Completing the square for HeH₂³⁺ as a bent triatomic

Nuclei 1–3, of charges 2, 1, 1, are fixed in the xy plane with R₁₂ = 1, R₂₃ = 1 and an angle of 150° at 2, which the x axis bisects. An electron in ℝ³, at distances r₁, r₂, r₃ from them, has H = −½Δ − 2/r₁ − 1/r₂ − 1/r₃ in atomic units. We bound its ground energy E from below by an inequality that holds point by point.

Bounds are rounded outwards (lower ones down, upper ones up). Gaps, and the percentages of them closed, come from the printed numbers.

For any real vector field F, ‖∇ψ + Fψ‖² ≥ 0 shows that E is at least the infimum of W = V + ½div F − ½|F|², V being H's potential. With unit vectors uᵢ pointing away from the nuclei, div uᵢ = 2/rᵢ. So F = 2u₁ + u₂ + u₃ cancels V exactly, but reaches |F| = 4 far away and proves only E ≥ −8.

The point group is Cs, and no two sites are equivalent. The distances are
site | to 1 | to 2 | to 3
1 | 0 | 1 | 1.93
2 | 1 | 0 | 1
3 | 1.93 | 1 | 0

Keep those cusps but let F = Σ fᵢuᵢ weaken with tᵢ = rᵢ/(rᵢ + 1). Then V + ½div F = Σ [(fᵢ − Zᵢ)/rᵢ + ½uᵢ·∇fᵢ], Zᵢ being the charges. Tuning the coefficients, and then searching among round ones nearby, gives
f₁ = 2 − 2.5t₁ − 2t₁² + 3t₁t₂ + 2t₁t₃,
f₂ = 1 − 1.5t₂ − 1.5t₂² + 2t₂t₁ + t₂t₃,
f₃ = 1 − 0.5t₃ − 2t₃² − 0.5t₃t₁ + t₃t₂.
Far away every t is 1, so Σ fᵢ = 2.5 + 1 + (−1) = 2.5 and W = −3.125. At some nearer points, in floating point, with W from the two rounded columns before it:
point | all tᵢ | all fᵢ | V + ½div F | ½F² | W
centroid | 0.49 0.15 0.49 | 0.99 0.96 0.22 | −3.111 | 0.658 | −3.769
midway 1–2 | 0.33 0.33 0.59 | 1.67 0.75 0.10 | −2.844 | 0.342 | −3.186
midway 2–3 | 0.59 0.33 0.33 | 0.80 0.84 0.62 | −2.739 | 0.509 | −3.248
midway 1–3 | 0.49 0.21 0.49 | 1.07 0.93 0.25 | −2.991 | 0.772 | −3.763
1 beyond 1, seen from the centroid | 0.50 0.67 0.75 | 1.99 0.50 −0.17 | −0.684 | 2.685 | −3.369
At a nucleus W stays finite, but can depend on the direction of approach: −3.16 ± 0.34 at 1, −3.70 ± 0.13 at 2 and −2.88 ± 0.11 at 3. The lowest value that a search finds is −3.855, at the distances 0.52, 1.1, 1.9 from the nuclei. Points prove nothing between them, so interval arithmetic covers space, up to symmetry, with about 50000 boxes, and proves W ≥ −3.86 in all of them and beyond. Hence E ≥ −3.86.

W is concave in the coefficients, so tuning them is a convex problem. The proved floors below come from unrounded coefficients, tuned with a penalty on their size and a margin far away to spare boxes; the last column is the optimum without those, on sample points and uncertified. If ten million boxes give no proof, the penalty is raised, and the table counts only the last try. Gaps are measured from the top of −3.6434 ≤ E ≤ −3.6345, which 13 Sturmian shells give in 3.0 s.
terms in fᵢ | coefficients | E ≥ | gap/(−E) | boxes | time | optimum
tᵢ | 3 | −5.63 | 55% | 6000 | 0.9 s | −5.60
up to tᵢ² | 6 | −4.39 | 21% | 20000 | 0.7 s | −4.37
up to tᵢ⁴ | 12 | −4.31 | 19% | 60000 | 0.6 s | −4.28
up to tᵢ², tᵢtⱼ | 12 | −3.83 | 5.4% | 90000 | 1.3 s | −3.80
up to tᵢ³, tᵢtⱼ | 15 | −3.77 | 3.7% | 100000 | 2.4 s | −3.75
up to tᵢ⁴, tᵢtⱼ, tᵢ²tⱼ, tᵢtⱼ² | 30 | −3.658 | 0.65% | 5000000 | 15 s | −3.656

From the optimum −4.37, two more powers of tᵢ close 12% of the gap, and the products tᵢtⱼ instead close 77%. Leaving out one product lowers the optimum −3.80 to −3.99 for t₁t₂ (1 apart), but widens the fourth row's optimal gap by under a fifth for t₁t₃ (1.93 apart) or t₂t₃ (1 apart).